Barta's bound for the XXZ model on a tube of 4 stacked triangles

For 12 spins 1/2, H = Σ (−SᵢˣSⱼˣ − SᵢʸSⱼʸ + 0.5 SᵢᶻSⱼᶻ) over 21 bonds: 1–2, 1–3, 1–4, 2–3, 2–5, 3–6, 4–5, 4–6, 4–7, 5–6, 5–8, 6–9, 7–8, 7–9, 7–10, 8–9, 8–11, 9–12, 10–11, 10–12, 11–12. Bound the lowest energy E with total Sᶻ = 0, and the step from E to the lowest energy with Sᶻ = 1.

Bounds are rounded outwards (lower ones down, upper ones up) unless marked “about”, and the stars' minima are rounded down. Errors and the step's range come from the printed bounds.

Every exchange element is −1/2, though the graph has odd loops, so E ≥ min Hψ/ψ for any ψ > 0 on the 924 configurations with 6 spins down. If a counts antiparallel bonds, ψ = 1 has Hψ/ψ = 2.625 − 0.75a. As a is at most 17 and averages 21×2×6×6/(12×11) = 126/11, −10.125 ≤ E ≤ −5.965.

Take ψ = tᵃ with t = 1.18. Exchanging an antiparallel bond's spins adds −½t^(the change in a) to the diagonal energy. The worst configuration at each a:
a | configurations | down spins of the worst | Hψ/ψ
17 | 6 | {2,3,4,8,9,10} | −1.625 − ½(4t⁻¹ + 6t⁻² + 4t⁻⁴ + 2t⁻⁵ + t⁻⁶) ≥ −7.129
16 | 12 | {3,4,5,8,9,10} | −1.375 − ½(2t + 2t⁻¹ + 6t⁻² + 4t⁻⁴ + 2t⁻⁵) ≥ −7.026
15 | 60 | {1,3,5,8,9,10} | −1.125 − ½(2t + 2 + 2t⁻¹ + 7t⁻² + 2t⁻³) ≥ −7.275
14 | 54 | {1,5,6,8,9,10} | −0.875 − ½(4t + 4 + 4t⁻² + 2t⁻³) ≥ −7.280
13 | 144 | {1,3,5,7,8,10} | −0.625 − ½(3t² + 2t + 3 + t⁻¹ + 3t⁻² + t⁻³) ≥ −7.199
12 | 204 | {3,4,5,7,8,10} | −0.375 − ½(t⁴ + 2t² + 3t + 3 + 2t⁻² + t⁻³) ≥ −7.030
11 | 138 | {2,3,7,8,9,10} | −0.125 − ½(t⁶ + 2t² + 4t + 4) ≥ −7.228
10 | 132 | {1,4,5,7,8,10} | 0.125 − ½(2t⁴ + 4t² + 2t + 2) ≥ −6.779
9 | 110 | {1,2,3,7,8,9} | 0.375 − ½(6t³ + 3t²) ≥ −6.643
8 | 48 | {1,2,4,5,7,8} | 0.625 − ½(2t⁴ + 2t³ + 4t²) ≥ −5.742
7 | 12 | {1…5,7} | 0.875 − ½(3t² + 2t + 2) ≥ −3.394
6 | 2 | {4…9} | 1.125 − ½(6t⁵) ≥ −5.739
3 | 2 | {1…6} | 1.875 − ½(3t⁶) ≥ −2.175
So E ≥ −7.280. Raising t worsens the row a = 11, and lowering it a = 14. Numerically, those values of a hold 9.8% and 15% of the true state's weight.

For comparison, a star of d bonds with Sᶻ = m has its lowest level at −Δ/4 − ½√((d+1)²/4 + (Δ² − 1)m²) if |m| ≤ (d − 1)/2, where Δ = 0.5 is the zz coupling. Its polarized states, at Δd/4, lie higher. H is half the sum of the stars of 3 and 4 bonds around every site, with the minima −0.125 − 4/4 and −0.125 − ½√(2.5² − 0.75×0.5²), so E ≥ ½(−6×1.125 − 6×1.357) = −7.446.

The eigenvector certifies −6.76520 ≤ E ≤ −6.76519. Barta's and Rayleigh's bounds, each optimized, with parameters counted after symmetry and errors relative to that upper end:
  tᵃ (1 parameter): −7.273 (7.5%) and −6.650 (1.7%)
  a factor per bond (4 parameters): −7.140 (5.5%) and −6.690 (1.1%)
  + pairs at distance 2 (7 parameters): −6.991 (3.3%) and −6.7582 (0.10%)
  + all pairs (8 parameters): −6.948 (2.7%) and −6.7583 (0.10%)
Rayleigh's best t is about 1.235, and at its unrounded value Barta's bound is about −7.9.

With 5 spins down, such functions give [−6.696, −6.48]. So by them alone the step lies between −6.696 + 6.7583 = 0.0623 and −6.48 + 6.948 = 0.468. That sector's eigenvector certifies [−6.48752, −6.48751], and the two eigenvectors narrow the difference to [0.27767, 0.27769].